Tsirelson's bound for a Bell operator with 4 + 3 observables

Hermitian operators Aᵢ on one system and Bⱼ on another all square to 1. Let E₀ be the least mean of H over all such operators and all states. Does the bound for numbers ±1 still hold?
  (a) H = A₁(B₁ + B₂) + A₂(B₁ − B₃) + A₃(B₁ + B₃) + A₄(B₂ − B₃)
  (b) H = A₁(B₁ + B₂) + A₂(B₁ + B₃) + A₃(B₁ + B₃) + A₄(B₂ − B₃)
  (c) H = A₁(2B₁ + B₂) + A₂(3B₁ + 3B₃) + A₃(3B₁ − 2B₃) + A₄(3B₂ + 3B₃)
  (d) H = A₁(B₁ + B₂) + A₂(2B₁ − B₃) + A₃(2B₁ + B₃) + A₄(B₂ + B₃)

Bounds are rounded outwards (lower ones down, upper ones up). Percentages come from the rounded numbers as printed.

(a) Write H = Σ AᵢCᵢ. With numbers ±1, the best A's give −Σ|Cᵢ|, and B₁ = 1 loses nothing. The signs of the B's give Σ|Cᵢ| = 4 for +++, 6 for ++−, 4 for +−+, 2 for +−−. So classically H ≥ −6.

For operators, with braces for anticommutators,
  C₁² = 2 + {B₁, B₂}
  C₂² = 2 − {B₁, B₃}
  C₃² = 2 + {B₁, B₃}
  C₄² = 2 − {B₂, B₃}
Weights are chosen roughly in proportion to 1/√⟨Cᵢ²⟩ at a numerical minimum of ⟨H⟩. The anticommutators cancel or fit into squares: W = 2C₁² + 2C₂² + 3C₃² + 2C₄² = 18 + 2{B₁, B₂} + {B₁, B₃} − 2{B₂, B₃} = 24 − [(B₁ − 2B₂ − B₃)²] ≤ 24. As ⟨AᵢCᵢ⟩² ≤ ⟨Cᵢ²⟩, Cauchy–Schwarz gives ⟨H⟩² ≤ (1/2 + 1/2 + 1/3 + 1/2)·24 = 44, and E₀ ≥ −2√11 ≥ −6.6333.

In a singlet, spin components along unit vectors a and b have the mean product −a·b, so an Aᵢ along Cᵢ gives minus its length. With Pauli matrices Z and X, take B₁ = Z, B₂ = (4/5)Z + (3/5)X, B₃ = −(5/13)Z − (12/13)X. Then
  C₁ = (9/5)Z + (3/5)X, of length 3√10/5
  C₂ = (18/13)Z + (12/13)X, of length 6√13/13
  C₃ = (8/13)Z − (12/13)X, of length 4√13/13
  C₄ = (77/65)Z + (99/65)X, of length 11√130/65
and ⟨H⟩ ≤ −6.6003, which breaks the classical bound.

Hence −6.6333 ≤ E₀ ≤ −6.6003, a gap of 5.5% of the trial state's violation of the classical bound (6.6003 − 6 = 0.6003).

(b) The signs of the B's give Σ|Cᵢ| = 6 for +++, 4 for ++−, 6 for +−+, 0 for +−−. So classically H ≥ −6.

For operators,
  C₁² = 2 + {B₁, B₂}
  C₂² = 2 + {B₁, B₃}
  C₃² = 2 + {B₁, B₃}
  C₄² = 2 − {B₂, B₃}
Then W = 6C₁² + 5C₂² + 5C₃² + 6C₄² = 44 + 6{B₁, B₂} + 10{B₁, B₃} − 6{B₂, B₃} = 68 − [(−3B₁ + 2B₂ + 3B₃)² + (B₁ − B₃)²] ≤ 68. So ⟨H⟩² ≤ (1/6 + 1/5 + 1/5 + 1/6)·68 = 748/15, and E₀ ≥ −7.0617.

Take B₁ = Z, B₂ = (5/13)Z + (12/13)X, B₃ = (4/5)Z − (3/5)X. Then
  C₁ = (18/13)Z + (12/13)X, of length 6√13/13
  C₂ = (9/5)Z − (3/5)X, of length 3√10/5
  C₃ = (9/5)Z − (3/5)X, of length 3√10/5
  C₄ = −(27/65)Z + (99/65)X, of length 9√130/65
and ⟨H⟩ ≤ −7.0375, which breaks the classical bound.

Hence −7.0617 ≤ E₀ ≤ −7.0375, a gap of 2.3% of the trial state's violation of the classical bound (7.0375 − 6 = 1.0375).

(c) The signs of the B's give Σ|Cᵢ| = 16 for +++, 8 for ++−, 8 for +−+, 12 for +−−. So classically H ≥ −16.

For operators,
  C₁² = 5 + 2{B₁, B₂}
  C₂² = 18 + 9{B₁, B₃}
  C₃² = 13 − 6{B₁, B₃}
  C₄² = 18 + 9{B₂, B₃}
Then W = 2C₁² + C₂² + 2C₃² + C₄² = 72 + 4{B₁, B₂} − 3{B₁, B₃} + 9{B₂, B₃} = 93 − [(1/2)(2B₁ − 4B₂ + 3B₃)² + (1/4)(4B₂ − 3B₃)² + (1/4)B₃²] ≤ 93. So ⟨H⟩² ≤ (1/2 + 1 + 1/2 + 1)·93 = 279, and E₀ ≥ −3√31 ≥ −16.7033.

Take B₁ = Z, B₂ = (4/5)Z + (3/5)X, B₃ = (3/5)Z + (4/5)X. Then
  C₁ = (14/5)Z + (3/5)X, of length √205/5
  C₂ = (24/5)Z + (12/5)X, of length 12√5/5
  C₃ = (9/5)Z − (8/5)X, of length √145/5
  C₄ = (21/5)Z + (21/5)X, of length 21√2/5
and ⟨H⟩ ≤ −16.5781, which breaks the classical bound.

Hence −16.7033 ≤ E₀ ≤ −16.5781, a gap of 22% of the trial state's violation of the classical bound (16.5781 − 16 = 0.5781).

(d) The signs of the B's give Σ|Cᵢ| = 8 for +++, 6 for ++−, 4 for +−+, 6 for +−−. So classically H ≥ −8.

For operators,
  C₁² = 2 + {B₁, B₂}
  C₂² = 5 − 2{B₁, B₃}
  C₃² = 5 + 2{B₁, B₃}
  C₄² = 2 + {B₂, B₃}
Then W = 4C₁² + 4C₂² + 3C₃² + 4C₄² = 51 + 4{B₁, B₂} − 2{B₁, B₃} + 4{B₂, B₃} = 63 − [2(B₁ − 2B₂ + B₃)²] ≤ 63. So ⟨H⟩² ≤ (1/4 + 1/4 + 1/3 + 1/4)·63 = 273/4, and E₀ ≥ −√273/2 ≥ −8.2614.

Take B₁ = Z, B₂ = (4/5)Z + (3/5)X, B₃ = (5/13)Z + (12/13)X. Then
  C₁ = (9/5)Z + (3/5)X, of length 3√10/5
  C₂ = (21/13)Z − (12/13)X, of length 3√65/13
  C₃ = (31/13)Z + (12/13)X, of length √1105/13
  C₄ = (77/65)Z + (99/65)X, of length 11√130/65
and ⟨H⟩ ≤ −8.2444, which breaks the classical bound.

Hence −8.2614 ≤ E₀ ≤ −8.2444, a gap of 7.0% of the trial state's violation of the classical bound (8.2444 − 8 = 0.2444).